Lowest subband of a pair of parallel wires with 500 meV barriers

In this cross-section the outer rectangles reach to infinity. The inner columns are 8, 8 and 8 nm wide, and the inner row is 5 nm high.

  1    2    3    4    5
  6   [7]   8   [9]  10
 11   12   13   14   15

Brackets mark the well material, with V = 0 and effective mass m = 0.04. Elsewhere V = 500 meV and m = 0.08. Bound the lowest level E of −∇·c∇ + V in the plane, where c = (38.1/m) meV·nm². Then bound the probabilities of some well-occupied rectangles.

Bounds, including those on probabilities, are rounded outwards (lower ones down, upper ones up). Gaps and the probabilities' ranges come from the printed bounds.

In meV and nm, c = 952.5 in the well and 476.3 outside. Motion along any one column or row costs at least that line's one-dimensional lowest level ε.

line | well widths | ε ≥
column 1, 6, 11 | no well | 500
column 2, 7, 12 | 5 nm | 121.8
column 3, 8, 13 | no well | 500
column 4, 9, 14 | 5 nm | 121.8
column 5, 10, 15 | no well | 500
row 1, 2, 3, 4, 5 | no well | 500
row 6, 7, 8, 9, 10 | 8 nm and 8 nm | 67.1
row 11, 12, 13, 14, 15 | no well | 500

With ε as the potential along the other axis, and the smaller c throughout, the adiabatic bound is E ≥ 166.1 by columns and 158.2 by rows. Hard walls around an 8×5 nm rectangle give E ≤ 952.5×89π²/1600 ≤ 523.0, too high to show binding.

Hersch's method gives each shared border its own number p, and adds p∫ψ² over that border to the energy on one side and −p∫ψ² on the other, which changes nothing in total. Each rectangle then separates into intervals with these Robin coefficients at their ends (c∂ψ/∂n + pψ = 0), and E is at least the lowest rectangle's level. The table gives each interval's two coefficients and its ground state, with rounded constants and coordinates measured within the rectangle, and adds up the exact levels, each rounded down.

rectangle | x ends: ground state | y ends: ground state | level ≥
1 | (open, −274): exp(0.575x) | (−274, open): exp(−0.575y) | 500 − 157.7 − 157.7 = 184.6
2 | (274, 274): sin(0.280x + 0.45) | (−410, open): exp(−0.861y) | 500 + 37.2 − 353.0 = 184.2
3 | (−274, −274): cosh(0.586x − 2.3) | (−268, open): exp(−0.563y) | 500 − 163.6 − 150.9 = 185.5
4 | (274, 274): sin(0.280x + 0.45) | (−410, open): exp(−0.861y) | 500 + 37.2 − 353.0 = 184.2
5 | (−274, open): exp(−0.575x) | (−274, open): exp(−0.575y) | 500 − 157.7 − 157.7 = 184.6
6 | (open, −430): exp(0.903x) | (274, 274): cos(0.390y − 0.98) | 500 − 388.3 + 72.4 = 184.1
7 | (430, 428): sin(0.261x + 0.52) | (410, 410): cos(0.353y − 0.88) | 65.0 + 118.9 = 183.9
8 | (−428, −428): cosh(0.900x − 3.6) | (268, 268): cos(0.387y − 0.97) | 500 − 385.8 + 71.4 = 185.6
9 | (428, 430): sin(0.261(8−x) + 0.52) | (410, 410): cos(0.353y − 0.88) | 65.0 + 118.9 = 183.9
10 | (−430, open): exp(−0.903x) | (274, 274): cos(0.390y − 0.98) | 500 − 388.3 + 72.4 = 184.1
11 | (open, −274): exp(0.575x) | (open, −274): exp(0.575y) | 500 − 157.7 − 157.7 = 184.6
12 | (274, 274): sin(0.280x + 0.45) | (open, −410): exp(0.861y) | 500 + 37.2 − 353.0 = 184.2
13 | (−274, −274): cosh(0.586x − 2.3) | (open, −268): exp(0.563y) | 500 − 163.6 − 150.9 = 185.5
14 | (274, 274): sin(0.280x + 0.45) | (open, −410): exp(0.861y) | 500 + 37.2 − 353.0 = 184.2
15 | (−274, open): exp(−0.575x) | (open, −274): exp(0.575y) | 500 − 157.7 − 157.7 = 184.6

Hence E ≥ 183.9, set by rectangles 7 and 9. Subdividing tightens this. Each row below uses the optimal p on its grid for the lower bound, and Rayleigh–Ritz with piecewise biquadratic functions for the upper one. Those end in exponential tails.

parts per inner side | per open side | numbers p | lower | upper | gap/upper | time
1 | 1 | 22 | 184.0 | 186.1 | 1.1% | 7 ms
2 | 2 | 104 | 184.0 | 185.6 | 0.86% | 20 ms
4 | 4 | 448 | 184.17 | 184.50 | 0.18% | 40 ms
8 | 8 | 1856 | 184.230 | 184.298 | 0.037% | 0.2 s
16 | 17 | 8068 | 184.257 | 184.277 | 0.011% | 1.2 s

Against 184.277, the adiabatic 166.1 is 9.9% too low, Hersch's 183.9 is 0.20% too low, and the hard-wall value is 2.84 times as high.

Add a potential ±v where the ground state has probability P. As a trial state it gives E(±v) ≤ E ± vP, so with E ≤ 184.277, Hersch's lower bounds on E(+v) and E(−v) confine P.

place | v | E(+v) ≥ | E(−v) ≥ | proved range of P | best trial state
7 | 0.1 | 184.252 | 184.167 | no restriction | 42.5%
the barrier | 5 | 184.977 | 183.476 | 14.0% to 16.1% | 15.0%